Proving the ground-state spin of a dimer of corner-sharing t₂g ions with four electrons as the crystal field varies

The cluster has six orbitals and four electrons, with model parameters in eV:
- ion A: orbitals xz, yz and xy at ε = 0, with xz raised by 1; U = 2.5, J = 0.5
- ion B: orbitals xz, yz and xy at ε = −0.5, with xz raised by 1; U = 2.5, J = 0.5
Each atom has Σ εᵢnᵢ + U Σ nᵢ↑nᵢ↓, plus Kanamori's (U − 5J/2)nᵢnⱼ − 2J Sᵢ·Sⱼ + J(c†ᵢ↑c†ᵢ↓cⱼ↓cⱼ↑ + h.c.) for each pair of its orbitals. The hopping −t Σσ (c†ᵢσ cⱼσ + h.c.) has t = 0.2 for A(xz)–B(xz) and A(yz)–B(yz).

Let H(λ) be this Hamiltonian with λ eV added to the levels of A(yz) and B(yz). E(S) is the finite model's lowest energy with four electrons and total spin S. Which spin is lowest at each point of 0 ≤ λ ≤ 2?

Lower bounds are rounded down (after a tiny safety margin that can shift even round values), intervals where the spin is proved are rounded inwards, and those that contain a crossing outwards. Percentages come from the printed intervals.

Values on a grid prove nothing in between, but each E is a minimum of functions linear in λ, and so is concave. It therefore lies above the chord through any two lower bounds, between their points, and below the straight line ⟨H(λ)⟩ of any one trial state, whose slope is that state's occupation of the raised orbitals. The lower bounds below come from verified Cholesky factorizations (the numbers of multiplets are 105 for S = 0 and 15 for S = 2; 0.1 s in all), and the lines from the lowest state at each point, rounded upwards.

λ | E(0) ≥ | line above E(0) | E(2) ≥ | line above E(2) | other spins ≥
0 | 0.9584 | 0.9585 + 1.9997λ | 0.9999 | 1.0001 + 2.0001λ | 0.9715
0.5 | 1.9581 | 0.9585 + 1.9994λ | 1.9999 | 1.0001 + 2.0001λ | 1.9714
0.8 | 2.5579 | 0.9591 + 1.9987λ | 2.5999 | 1.0001 + 2.0001λ | 2.5712
0.86 | 2.6778 | 0.9597 + 1.9979λ | 2.6922 | 1.8323 + 1.0001λ | 2.6911
1 | 2.9506 | 1.9507 + 1.0001λ | 2.8322 | 1.8323 + 1.0001λ | 2.9202
1.14 | 2.9578 | 2.9555 + 0.0022λ | 2.9722 | 1.8323 + 1.0001λ | 2.9711
1.2 | 2.9579 | 2.9563 + 0.0014λ | 2.9999 | 3.0001 + 0.0001λ | 2.9712
1.5 | 2.9581 | 2.9573 + 0.0007λ | 2.9999 | 3.0001 + 0.0001λ | 2.9714
2 | 2.9584 | 2.9578 + 0.0004λ | 2.9999 | 3.0001 + 0.0001λ | 2.9715

Between λ = 0.86 and 1, the chord under E(2) minus the line 0.9597 + 1.9979λ above E(0) goes from 0.014306 to −0.1254, which gives S = 0 from 0.86 up to 0.8743. Between λ = 1 and 0.86, the chord under E(0) minus the line 1.8323 + 1.0001λ above E(2) goes from 0.1182 to −0.014586, which gives S = 2 from 1 down to 0.8754. The points were chosen one at a time, each near the middle of a long stretch that was still open. Using every interval's chords and the lines from its two ends, they decide this much:

point added | proved | share of the range left open
0 and 2 | S = 0 on (0, 0.01) and (1.99, 2) | 99%
1 | S = 0 on (0, 0.24) and (1.76, 2); S = 2 on (0.91, 1.09) | 67%
1.5 | S = 0 on (0, 0.24) and (1.38, 2); S = 2 on (0.91, 1.09) | 48%
0.5 | S = 0 on (0, 0.62) and (1.38, 2); S = 2 on (0.91, 1.09) | 29%
1.2 | S = 0 on (0, 0.62) and (1.15, 2); S = 2 on (0.91, 1.11) | 17%
0.8 | S = 0 on (0, 0.849) and (1.15, 2); S = 2 on (0.883, 1.117) | 3.4%
0.86 | S = 0 on (0, 0.874) and (1.15, 2); S = 2 on (0.876, 1.117) | 1.8%
1.14 | S = 0 on (0, 0.8743) and (1.1258, 2); S = 2 on (0.8754, 1.1245) | 0.12%

The singlet and the quintet cross somewhere in 0.8743 ≤ λ ≤ 0.8754. At λ = 0.86 their lines' slopes are 1.9979 and 1.0001, so raising λ favours the quintet. The quintet and the singlet cross somewhere in 1.1245 ≤ λ ≤ 1.1258. At λ = 1.14 their lines' slopes are 1.0001 and 0.0022, so raising λ favours the singlet.